A wire network of seven cells at flux 1/5 per square

1 2 3
4 4 5
4 6 7

Equal digits mark the unit squares of one cell, and thin wires follow the cells' outlines. With f = 1/5 flux quanta per square, bound the lowest eigenvalue λ of (−i d/ds − a)², where a is the vector potential along a wire and junctions are Kirchhoff. In a superconductor, λ sets the Little–Parks shift of Tc.

Bounds are rounded outwards (lower ones down, upper ones up). Percentages come from the printed bounds.

From the picture's lower left corner, the junctions are at A(1, 3), B(2, 3), C(0, 2), D(1, 2), E(2, 2), F(3, 2), G(2, 1), H(3, 1), I(1, 0), J(2, 0). A ring of length P whose flux is δ from an integer costs at least (2πδ/P)². Share out each wire's kinetic energy among rings:

cells enclosed | wires | P | flux | level | share | share×level ≥
1 | AC AD CD | 4 | 1/5 | π²/100 | 1/2 | 0.0493
4 | CD CI DE EG GI | 8 | 3/5 | π²/100 | 1/2 | 0.0493
2, 3 | AB AD BF DE EF | 6 | 2/5 | 4π²/225 | 1/2 | 0.0877
6, 7 | GH GI HJ IJ | 6 | 2/5 | 4π²/225 | 1/2 | 0.0877
3, 5, 7 | BE BF EG FH GJ HJ | 8 | 3/5 | π²/100 | 1/2 | 0.0493
1, 2, 4, 5, 6 | AB AC BE CI EF FH GH GJ IJ | 12 | 7/5 | π²/225 | 1/2 | 0.0219

No wire's shares may exceed 1 in all, and each wire collects share×level from every ring through it. The phase θ is for later.

wire | cells beside it | ℓ | θ = 2πf∫x dy | share used | cost per probability
AB | 2 | 1 | 0 | 1 | 0.0877 + 0.0219 = 0.1096
AC | 1 | 2 | 0 | 1 | 0.0493 + 0.0219 = 0.0712
AD | 1, 2 | 1 | −2π/5 | 1 | 0.0493 + 0.0877 = 0.1370
BE | 2, 3 | 1 | −4π/5 | 1 | 0.0493 + 0.0219 = 0.0712
BF | 3 | 2 | −6π/5 | 1 | 0.0877 + 0.0493 = 0.1370
CD | 1, 4 | 1 | 0 | 1 | 0.0493 + 0.0493 = 0.0986
CI | 4 | 3 | 0 | 1 | 0.0493 + 0.0219 = 0.0712
DE | 2, 4 | 1 | 0 | 1 | 0.0493 + 0.0877 = 0.1370
EF | 3, 5 | 1 | 0 | 1 | 0.0877 + 0.0219 = 0.1096
EG | 4, 5 | 1 | −4π/5 | 1 | 0.0493 + 0.0493 = 0.0986
FH | 5 | 1 | −6π/5 | 1 | 0.0493 + 0.0219 = 0.0712
GH | 5, 7 | 1 | 0 | 1 | 0.0877 + 0.0219 = 0.1096
GI | 4, 6 | 2 | −2π/5 | 1 | 0.0493 + 0.0877 = 0.1370
GJ | 6, 7 | 1 | −4π/5 | 1 | 0.0493 + 0.0219 = 0.0712
HJ | 7 | 2 | −6π/5 | 1 | 0.0877 + 0.0493 = 0.1370
IJ | 6 | 1 | 0 | 1 | 0.0877 + 0.0219 = 0.1096

The cheapest wire bounds the whole, so λ ≥ 0.0712, set by AC, BE, CI, FH and GJ. From above, London's trial state has constant modulus. If its phase winds (0, 0, 0, 1, 0, 0, 0) times around the cells, its loop currents 2πj obey Kirchhoff's equations, with lengths as resistances and winding − flux as the source:

4j₁ − j₂ − j₄ = −1/5
−j₁ + 4j₂ − j₃ − j₄ = −1/5
−j₂ + 4j₃ − j₅ = −1/5
−j₁ − j₂ + 8j₄ − j₅ − 2j₆ = 1 − 3/5
−j₃ − j₄ + 4j₅ − j₇ = −1/5
−2j₄ + 4j₆ − j₇ = −1/5
−j₅ − j₆ + 4j₇ = −1/5

Thus j ≈ (−0.0738, −0.0933, −0.0979, −0.0017, −0.0982, −0.0741, −0.0931), and Σj×(right side) ≈ 0.1054. Times 4π², over the total length 22, this gives λ ≤ 0.1892. The windings (0, 0, 1, 1, 0, 0, 0) give the next-lowest value, 0.3662.

Solving on each wire gives an exact count. The levels below k² number Σ⌊kℓ/π⌋ plus the negative pivots of the Hermitian matrix with diagonal Σ cot kℓ and off-diagonals −Σexp(iθ)/sin kℓ.

Here every kℓ is below π, so only the pivots count.

k | pivots, A to J | count
0.4068 | 5.59, 4.44, 3.21, 2.96, 5.40, 3.78, 6.32, 2.83, 2.28, 0.0043 | 0
0.4069 | 5.59, 4.44, 3.20, 2.96, 5.39, 3.78, 6.32, 2.83, 2.28, −5.4×10⁻⁵ | 1

The count gives 0.165486 ≤ λ ≤ 0.165568. The rings reach 43% of that upper bound, and London's exceeds it by 14%.

The three methods at this and other fields:

flux f | rings' bound, best shares | λ | London's bound | windings
1/16 | 0.0259 | 0.0472 to 0.0473 | 0.0493 | (0, 0, 0, 0, 0, 0, 0)
1/8 | 0.0606 | 0.110 to 0.111 | 0.116 | (0, 0, 0, 1, 0, 0, 0)
3/16 | 0.0886 | 0.152 to 0.153 | 0.168 | (0, 0, 0, 1, 0, 0, 0)
1/5 | 0.0747 | 0.165486 to 0.165568 | 0.190 | (0, 0, 0, 1, 0, 0, 0)
1/4 | 0.0907 | 0.213 to 0.214 | 0.317 | (0, 0, 0, 1, 0, 0, 0)
3/8 | 0.116 | 0.287 to 0.288 | 0.493 | (0, 1, 0, 1, 0, 0, 1)
1/2 | 0.137 | 0.302 to 0.303 | 0.497 | (0, 1, 0, 1, 1, 1, 0)